Does a sum of classical squares stay positive?

(a) On the line, with [x, p] = i, let H be the Weyl-ordered operator with the symbol h = (3x² + p² − 2)² + (1/2)(xp)². Prove or refute the claim H ≥ 0, and enclose E₀, the infimum of ⟨H⟩.
(b) As in (a), with h = (3x² + p² − 2)² + (xp)².
(c) As in (a), with h = (3x² + p² − 2)² + 2(xp)².

Bounds are rounded outwards (lower ones down, upper ones up). Gaps and percentages come from the rounded numbers as printed.

(a) Expanded, h = 9x⁴ + 13x²p²/2 + p⁴ − 12x² − 4p² + 4. Weyl ordering turns x²p² into px²p − 1/2. So H = p⁴ + (13/2)px²p − 4p² + 9x⁴ − 12x² + 3/4.

H is real, so take ψ real. Products are reduced by parts: ∫fψψ′ = −½∫f′ψ², ∫fψ′ψ″ = −½∫f′ψ′² and ∫fψψ″ = ∫(½f″ψ² − fψ′²).

The squares
  ‖ψ″ − 3x²ψ + 2ψ‖² = ⟨p⁴ + 6px²p − 4p² + 9x⁴ − 12x² − 2⟩
  (1/2)‖xψ′‖² = ⟨(1/2)px²p⟩
add up to ⟨H − 11/4⟩, so E₀ ≥ 11/4 = 2.75.

Mixing xψ′ into the squares does better:
  ‖ψ″ + 3x²ψ + (53/15)xψ′ + (53/30)ψ‖² = ⟨p⁴ + (1459/225)px²p − (106/15)p² + 9x⁴ − (106/5)x² + 2591/900⟩
  (7/450)‖xψ′ + (11/7)ψ‖² = ⟨(7/450)px²p + 22/1575⟩
  (46/15)‖ψ′ + (159/92)xψ‖² = ⟨(46/15)p² + (8427/920)x² − 53/10⟩
  (37/920)‖xψ‖² = ⟨(37/920)x²⟩
These add up to ⟨H − 221/70⟩, so E₀ ≥ 221/70 > 3.157.

The state e^(−5x²/6) has ⟨p⁴⟩ = 25/12, ⟨px²p⟩ = 3/4, ⟨p²⟩ = 5/6, ⟨x⁴⟩ = 27/100 and ⟨x²⟩ = 3/10, so E₀ ≤ 25/12 + 39/8 − 10/3 + 243/100 − 18/5 + 3/4 = 641/200 = 3.205.

So 3.157 ≤ E₀ ≤ 3.205, a gap of 1.5% of |E₀|. Numerically (uncertified) E₀ ≈ 3.1948. On the same scale the lower bounds 2.750 and 3.157 miss it by 14% and 1.2%, and the upper by 0.32%. The claim holds here. It can fail: the symbol x²p² gives px²p − 1/2, whose infimum is −1/4.

(b) Expanded, h = 9x⁴ + 7x²p² + p⁴ − 12x² − 4p² + 4. So H = p⁴ + 7px²p − 4p² + 9x⁴ − 12x² + 1/2.

The squares
  ‖ψ″ − 3x²ψ + 2ψ‖² = ⟨p⁴ + 6px²p − 4p² + 9x⁴ − 12x² − 2⟩
  ‖xψ′‖² = ⟨px²p⟩
add up to ⟨H − 5/2⟩, so E₀ ≥ 5/2 = 2.5.

Mixing xψ′ into the squares does better:
  ‖ψ″ + 3x²ψ + (18/5)xψ′ + (9/5)ψ‖² = ⟨p⁴ + (174/25)px²p − (36/5)p² + 9x⁴ − (108/5)x² + 69/25⟩
  (1/25)‖xψ′ + (1/2)ψ‖² = ⟨(1/25)px²p − 1/100⟩
  (16/5)‖ψ′ + (55/32)xψ‖² = ⟨(16/5)p² + (605/64)x² − 11/2⟩
  (47/320)‖xψ‖² = ⟨(47/320)x²⟩
These add up to ⟨H − 13/4⟩, so E₀ ≥ 13/4 = 3.25.

The state e^(−5x²/6) has ⟨p⁴⟩ = 25/12, ⟨px²p⟩ = 3/4, ⟨p²⟩ = 5/6, ⟨x⁴⟩ = 27/100 and ⟨x²⟩ = 3/10, so E₀ ≤ 25/12 + 21/4 − 10/3 + 243/100 − 18/5 + 1/2 = 333/100 = 3.33.

So 3.250 ≤ E₀ ≤ 3.330, a gap of 2.4% of |E₀|. Numerically (uncertified) E₀ ≈ 3.3141. On the same scale the lower bounds 2.500 and 3.250 miss it by 25% and 1.9%, and the upper by 0.48%. The claim holds here.

(c) Expanded, h = 9x⁴ + 8x²p² + p⁴ − 12x² − 4p² + 4. So H = p⁴ + 8px²p − 4p² + 9x⁴ − 12x².

The squares
  ‖ψ″ − 3x²ψ + 2ψ‖² = ⟨p⁴ + 6px²p − 4p² + 9x⁴ − 12x² − 2⟩
  2‖xψ′‖² = ⟨2px²p⟩
add up to ⟨H − 2⟩, so E₀ ≥ 2.

Mixing xψ′ into the squares does better:
  ‖ψ″ + 3x²ψ + (56/15)xψ′ + (28/15)ψ‖² = ⟨p⁴ + (1786/225)px²p − (112/15)p² + 9x⁴ − (112/5)x² + 566/225⟩
  (14/225)‖xψ′ + (1/2)ψ‖² = ⟨(14/225)px²p − 7/450⟩
  (52/15)‖ψ′ + (45/26)xψ‖² = ⟨(52/15)p² + (135/13)x² − 6⟩
  (1/65)‖xψ‖² = ⟨(1/65)x²⟩
These add up to ⟨H − 7/2⟩, so E₀ ≥ 7/2 = 3.5.

The state e^(−5x²/6) has ⟨p⁴⟩ = 25/12, ⟨px²p⟩ = 3/4, ⟨p²⟩ = 5/6, ⟨x⁴⟩ = 27/100 and ⟨x²⟩ = 3/10, so E₀ ≤ 25/12 + 6 − 10/3 + 243/100 − 18/5 = 179/50 = 3.58.

So 3.500 ≤ E₀ ≤ 3.580, a gap of 2.3% of |E₀|. Numerically (uncertified) E₀ ≈ 3.5424. On the same scale the lower bounds 2.000 and 3.500 miss it by 44% and 1.2%, and the upper by 1.1%. The claim holds here.